Contact forces on a line: energy bounds for AAABC with masses 1 : 4 : 2

Particles on a continuous line, at zero total momentum, have H = Σpᵢ²/2mᵢ − Σgᵢⱼ δ(xᵢ − xⱼ), with ħ = 1, masses m_A = 1, m_B = 4 and m_C = 2, and couplings g_AA = 0, g_AB = 3, g_AC = 2 and g_BC = 2. Like particles are bosons. Bound the bottom E of the spectrum of AAABC, and test its stability.

Bounds given as decimals are rounded outwards (lower ones down, upper ones up), and decimal values of ε down. Percentages come from the printed numbers.

Pairs. If the kinetic energy is shared out as Σaᵢⱼpᵢⱼ², with pᵢⱼ conjugate to xᵢ − xⱼ, each attractive pair contributes at least −g²/4a. With μ the reduced mass, the naive a = 1/(8μ) drops the pairs' overall motion, and Hall and Post's a = (mᵢ + mⱼ)/(2μΣm) does not. Their optimized version also mixes spectators' momenta into each pᵢⱼ (particles are numbered alphabetically). Percentages are gaps to the best upper bound, relative to its size.
The attractive pairs AB, AC and BC get a = (5/32, 3/16, 3/32) and E ≥ 3 × (−72/5) + 3 × (−16/3) − 32/3 = −1048/15 (173%), or a = (25/72, 1/4, 1/4) and E ≥ 3 × (−162/25) + 3 × (−4) − 4 = −886/25 (39%). With p₁₄ = (p₁ − p₄)/2 − (17/46)(p₂ + p₃) − (7/23)p₅, p₁₅ = (p₁ − p₅)/2 − (5/22)(p₂ + p₃) − (19/110)p₄ and p₄₅ = (p₄ − p₅)/2 + (1/6)(p₁ + p₂ + p₃), the shares can be a = (0.4406, 0.3149, 0.2231), rounded down, and E ≥ −29.33 (15%).

Orderings. Cut space into the orderings of the particles, and split each contact's g into shares y and y′ for the two orderings that meet there. In one ordering, give the particles numbers u that step up by y from left to right. Completing the squares |∂ᵢΨ + 2mᵢuᵢΨ|², with Σmu shifted to 0, absorbs those shares and leaves the energy ε = −2[Σmu² − (Σmu)²/Σm], so E ≥ min ε. One choice is y = g/2. Another is Barta's, 2mᵢuᵢ = −∂ᵢ ln ψ for ψ = exp(−Σκᵢⱼ|xᵢ − xⱼ|) with κ = μg, and then ε is ψ's local energy. Mirror images are counted together.
Here κ = 0 (AA), 12/5 (AB), 4/3 (AC) and 8/3 (BC).
ordering | ε for y = g/2 | 2mu from ψ | its ε
AAABC | −145/9 | −56/15, −56/15, −56/15, 68/15, 20/3 | −2594/75
AAACB | −124/9 | −56/15, −56/15, −56/15, 4/3, 148/15 | −838/25
AABAC | −322/9 | −56/15, −56/15, −4/15, 16/15, 20/3 | −1922/75
AABCA | −187/9 | −56/15, −56/15, −4/15, 4, 56/15 | −24.92
AACAB | −38 | −56/15, −56/15, −4/3, −16/15, 148/15 | −678/25
AACBA | −20 | −56/15, −56/15, −4/3, 76/15, 56/15 | −614/25
ABAAC | −262/9 | −56/15, −76/15, 16/15, 16/15, 20/3 | −1682/75
ABACA | −382/9 | −56/15, −76/15, 16/15, 4, 56/15 | −21.72
ACAAB | −262/9 | −56/15, −4, −16/15, −16/15, 148/15 | −24.28
BAAAC | −166/9 | −148/15, 16/15, 16/15, 16/15, 20/3 | −1874/75
Halving is limited by ABACA, where u = (0, 3/2, 3, 4, 5) and E ≥ −2[75 − 22²/9] = −382/9 (66%). Barta's choice is limited by AAABC, and gives E ≥ −2594/75 (35%).

Best shares. Maximizing min ε, with y + y′ ≥ g at each contact, is a convex problem, whose solution is rounded here. The last column compares its multipliers with the orderings' probabilities in the best one-term trial state, each rounded so that they add up to 1.
ordering | y | ε | probability
AAABC | 0, 0, 2.032, 1.053 | −25.68 | 0.098 / 0.080
AAACB | 0, 0, 1.78, 0.947 | −25.65 | 0.065 / 0.054
AABAC | 0, 1.62, 0.968, 0.885 | −25.65 | 0.111 / 0.110
AABCA | 0, 1.774, 1.013, 1.115 | −25.67 | 0.182 / 0.190
AACAB | 0, 1.249, 0.22, 1.518 | −25.65 | 0.069 / 0.065
AACBA | 0, 1.451, 0.987, 1.482 | −25.67 | 0.161 / 0.167
ABAAC | 1.252, 1.38, 0, 1.072 | −25.67 | 0.082 / 0.088
ABACA | 1.366, 1.226, 0.549, 0.928 | −25.65 | 0.141 / 0.153
ACAAB | 0.79, 0.751, 0, 1.634 | −25.66 | 0.058 / 0.059
BAAAC | 1.748, 0, 0, 1.21 | −25.66 | 0.033 / 0.034
So E ≥ −25.68, and with six decimals in y, E ≥ −25.66 (0.43%, 0.09 s).

Upper bounds. The state exp(−Σ c × gap between neighbours) is continuous if each rate c depends only on the two groups that the gap separates, and an ordering then has weight Π1/c, as does its mirror image.
Barta's ψ has c = 56/15 (A|AABC), 148/15 (B|AAAC), 20/3 (C|AAAB), 112/15 (AA|ABC), 44/5 (AB|AAC), 116/15 (AC|AAB) and 56/5 (BC|AAA), and the weighted mean of its unrounded ε gives E ≤ −25.43. Rates (3.8, 9.8, 6.6, 7.3, 9.1, 8, 11) give −25.49, and a sum of six such terms gives −25.55 (10 s).

Result. The same method bounds the fragments, whose energies are the break-up thresholds. For the whole cluster, −25.66 ≤ E ≤ −25.55. The thresholds obey E(AABC) ≥ −17.70, E(AAAB) ≥ −11.01, E(ABC) + E(AA) ≥ −10.00 and E(AAB) + E(AC) ≥ −8.61, and the rest are no lower than the last, so AAABC is stable by at least 7.8.